Quantum Max Cut on a polyhedron of 8 triangles and 4 quadrilaterals, with weights

On 10 qubits, hᵢⱼ = (1 − SWAPᵢⱼ)/2 projects on a singlet. Bound the top eigenvalue λ of Σ w hᵢⱼ over the 20 edges:
w = 2 on 1–2, 2–3, 2–7, 2–9, 4–5, 5–6, 5–8, 5–10
w = 1 on 1–4, 1–10, 3–4, 3–6, 4–6, 4–10, 6–7, 6–8, 7–8, 8–9, 8–10, 9–10

Bounds are rounded outwards (lower ones down, upper ones up). Percentages come from the printed bounds, and the share of λ that the matching achieves is rounded down.

Any state's score bounds λ from below. A maximum cut, {1,3,5,7,9} | {2,4,6,8,10}, misses 4–6, 4–10, 6–8, 8–10, and scores 24/2 as a product state. Singlets on the matching 1–4, 2–9, 3–6, 5–10, 7–8 leave 1/4 on the other edges, and score 7 + 21/4 = 12.25.

From above, a star of d edges has Σh ≤ (d+1)/2, so the positive parts of 2⟨h⟩ − 1 form a fractional matching. Its dual, yᵢ + yⱼ ≥ w with y = 3/2 on {2,5} and 1/2 on {1,3,4,6…10}, gives λ ≤ (28 + 7)/2 = 17.5.

Squares of Hermitian operators are nonnegative, and expand by h² = h and {hᵢⱼ, hᵢₖ} = (hᵢⱼ + hᵢₖ − hⱼₖ)/2. Images are under the 8 symmetries generated by (3 9)(4 10)(6 8) and (1 3)(6 10)(7 9).
  (7 − 3h₁,₂ − 4(h₁,₄ + h₁,₁₀))² = 49 − 21h₁,₂ − 26(h₁,₄ + h₁,₁₀) − 6(h₂,₄ + h₂,₁₀) − 8h₄,₁₀, weight 6, 4 images
  (5 − 2(h₁,₂ + h₂,₃ + h₂,₇ + h₂,₉))² = 25 − 10(h₁,₂ + h₂,₃ + h₂,₇ + h₂,₉) − 2(h₁,₃ + h₁,₇ + h₁,₉ + h₃,₇ + h₃,₉ + h₇,₉), weight 34
  (7 − 3(h₄,₅ + h₅,₆ + h₅,₈ + h₅,₁₀))² = 49 − 19.5(h₄,₅ + h₅,₆ + h₅,₈ + h₅,₁₀) − 4.5(h₄,₆ + h₄,₈ + h₄,₁₀ + h₆,₈ + h₆,₁₀ + h₈,₁₀), weight 24
  (3 − 2(h₁,₄ + h₁,₁₀ + h₄,₁₀))² = 9 − 6(h₁,₄ + h₁,₁₀ + h₄,₁₀), weight 13, 4 images
The weighted sum is ≥ 0, with constant 4×6×49 + 34×25 + 24×49 + 4×13×9 = 3670. Dropping non-edges, each coefficient of −h should reach 234w:
  1–2, 2–3, 2–7, 2–9: 6×21 + 34×10 = 466, short by 2 each
  8 edges like 1–4: 6×26 + 13×6 = 234
  4–5, 5–6, 5–8, 5–10: 24×19.5 = 468
  4–6, 4–10, 6–8, 8–10: 6×8 + 24×4.5 + 13×6 = 234
Since h ≤ 1, λ ≤ (3670 + 8)/234 < 15.7180.

Diagonalization certifies 15.14297 ≤ λ ≤ 15.14298. Measured from the lower end, the stars are 16% off and these squares 3.8%. At level k of a hierarchy, a semidefinite program finds the best sum of squares of degree-k polynomials in Paulis or swaps:
  Pauli level 1 (11 moments): λ ≤ 22.0001, 45% off
  swap level 1 (108 moments): λ ≤ 15.2790, 0.90% off
  Pauli level 2 (108 moments, 0.1 s): λ ≤ 15.2058, 0.41% off
  swap level 1 plus products of two edges (495 moments, 0.9 s): λ ≤ 15.14298, <0.001% off

Uncertified ⟨h⟩ at swap level 1 (in brackets, the top eigenstate), for one edge of each symmetry class: 0.61 (0.61) on 1–2, 0.67 (0.66) on 1–4, 0.61 (0.61) on 4–5, 0.06 (0.03) on 4–6. The relaxation puts 12.003 on the 36 pairs within {1…8,10}, where a total spin ≥ 1/2 allows (9 − 1)(9 + 3)/8 = 12. That constraint with its symmetry images gives 15.2771, closing 1% of the gap.

Total spin 5 scores 0. For each lower total spin S, the top eigenvalue, and its bound from swap level 1 with ⟨hS²⟩ = S(S+1)⟨h⟩ imposed:
  S = 4, irrep [9,1], dimension 10 − 1 = 9: x/2 ≈ 5.562, where x² − 14x + 32 = 0; bound 5.564
  S = 3, irrep [8,2], dimension 45 − 10 = 35: 10.595; bound 10.666
  S = 2, irrep [7,3], dimension 120 − 45 = 75: 12.772; bound 13.029
  S = 1, irrep [6,4], dimension 210 − 120 = 90: 14.336; bound 14.562
  S = 0, irrep [5,5], dimension 252 − 210 = 42: 15.143; bound 15.273
Only S = 0 has a bound reaching λ.

By the printed squares alone, the matching achieves 12.25/15.7180 ≥ 77.9% of λ.